Do 5pσ and 5fδ cross in NeF¹⁸⁺?

An electron in ℝ³ has H = −½Δ − 10/r_A − 9/r_B in atomic units, with A and B fixed R apart. In ξ = (r_A+r_B)/R and η = (r_B−r_A)/R, the level 5pσ has axial angular momentum m = 0, 3 nodes in ξ and one node in η, and 5fδ has m = 2, one node in ξ and one node in η (the names are those of the united atom). Are their energies E(R) ever equal?

Bounds are rounded outwards (lower ones down, upper ones up). The column "apart by at least" and the percentage come from the printed bounds.

5pσ starts from charge 19's 5p as −361/50 − (4332/125)R². 4sσ and 5pσ never cross, so at large R they end at −25/8 (n = 4 on A) and −81/32 (n = 4 on B), 5pσ with parabolic numbers n₁ = 3, n₂ = 0. There it is about −81/32 − 10/R + 20/R².
5fδ starts from charge 19's 5f as −361/50. 4dδ and 5fδ never cross, so at large R they end at −25/8 (n = 4 on A) and −81/32 (n = 4 on B), 5fδ with parabolic numbers n₁ = 1, n₂ = 0. There it is about −81/32 − 10/R + 20/(3R²).
These series put 5pσ lower at small R and 5fδ lower at large R.

With E = −2p²/R², 2r_Ar_B(H−E) is the sum of X = −∂(ξ²−1)∂ + m²/(ξ²−1) + p²(ξ²−1) − 19Rξ on ξ > 1 and Y = −∂(1−η²)∂ + m²/(1−η²) + p²(1−η²) − Rη on |η| < 1. 5pσ pairs X's fourth eigenvalue α with Y's second β, and 5fδ the second with the second. As α + β grows with p and vanishes at the level, a level is above a trial energy exactly when its α + β > 0 there. On Laguerre and Legendre series, X and Y are diagonal plus a sum of squares. Dropping the squares beyond a cut gives exact floors under α and β, and zeroing the coefficients beyond it gives ceilings.
At R = 0.5 and p = 0.95, 5pσ has α ≤ −2.5 and β ≤ 2.4, so α + β ≤ −0.1; 5fδ has α ≥ −12.5 and β ≥ 12.6, so α + β ≥ 0.1. So 5pσ < −2(0.95/0.5)² < 5fδ.
At R = 0.7 and p = 1.31, 5pσ has α ≥ −2.4 and β ≥ 2.7, so α + β ≥ 0.3; 5fδ has α ≤ −13.34 and β ≤ 13.14, so α + β ≤ −0.2. So 5fδ < −2(1.31/0.7)² < 5pσ.
Hence they cross between 0.5 and 0.7. At 0.7, cuts at N Laguerre and L Legendre terms give:
N | L | 5fδ | 5pσ | apart by at least | time
5 | 3 | [−7.50, −7.06] | [−7.60, −6.86] | overlap | 10 ms
6 | 5 | [−7.073, −7.072] | [−6.874, −6.873] | 0.198 | 20 ms

Bisecting [0.5, 0.7], with cuts that enclose each level to 1/30 of their difference before rounding:
R | 5pσ | 5fδ | lower | N, L (each the larger of the two levels')
0.6 | [−7.069, −7.067] | [−7.127, −7.125] | 5fδ | 7, 4
0.55 | [−7.169, −7.168] | [−7.149, −7.147] | 5pσ | 7, 5
0.58 | [−7.109, −7.107] | [−7.136, −7.134] | 5fδ | 7, 4
0.56 | [−7.1485, −7.1483] | [−7.1438, −7.1436] | 5pσ | 7, 5
0.57 | [−7.129, −7.128] | [−7.140, −7.139] | 5fδ | 7, 5
0.565 | [−7.1382, −7.1381] | [−7.1416, −7.1415] | 5fδ | 7, 6
0.562 | [−7.1443, −7.1442] | [−7.1429, −7.1428] | 5pσ | 7, 6
0.564 | [−7.1402, −7.1401] | [−7.1421, −7.1419] | 5fδ | 7, 6
0.563 | [−7.14224, −7.14223] | [−7.14241, −7.14240] | 5fδ | 7, 6
A crossing lies in [0.562, 0.563], a range of 0.18%. The product RE falls as R grows, by the virial theorem, so the energy there is between 0.563×(−7.1423)/0.562 ≥ −7.156 and 0.562×(−7.1442)/0.563 ≤ −7.131, using long cuts for 5pσ's floor at 0.563 and its ceiling at 0.562.

There, uncertified, 5pσ has kinetic energy 6.00, ⟨ξ⟩ = 3.18 and ⟨η⟩ = −0.16 in its eigenfunctions of X and Y, and 5fδ has 6.90, 3.66 and −0.002, so the slopes differ by 0.90/0.562 ≈ 1.6.

Since RE falls, on a stretch [x, y] the difference 5pσ − 5fδ is at least (y × 5pσ's floor at y − x × 5fδ's ceiling at x)/y:
on [1.33, 1.5], (1.33×6.56 − 1.5×5.7)/1.5 ≥ 0.116;
on [1.2, 1.33], (1.2×6.68 − 1.33×5.9)/1.33 ≥ 0.127;
on [1.1, 1.2], (1.1×6.77 − 1.2×6.07)/1.2 ≥ 0.135;
on [1.016, 1.1], (1.016×6.84 − 1.1×6.21)/1.1 ≥ 0.107;
on [0.948, 1.016], (0.948×6.89 − 1.016×6.34)/1.016 ≥ 0.0888;
on [0.892, 0.948], (0.892×6.94 − 0.948×6.45)/0.948 ≥ 0.0800;
on [0.846, 0.892], (0.846×6.97 − 0.892×6.54)/0.892 ≥ 0.0705;
on [0.7, 0.706], (0.7×7.07 − 0.706×6.87)/0.706 ≥ 0.139.
With 5 more such stretches, not shown, that excludes a crossing from 0.7 to 1.5.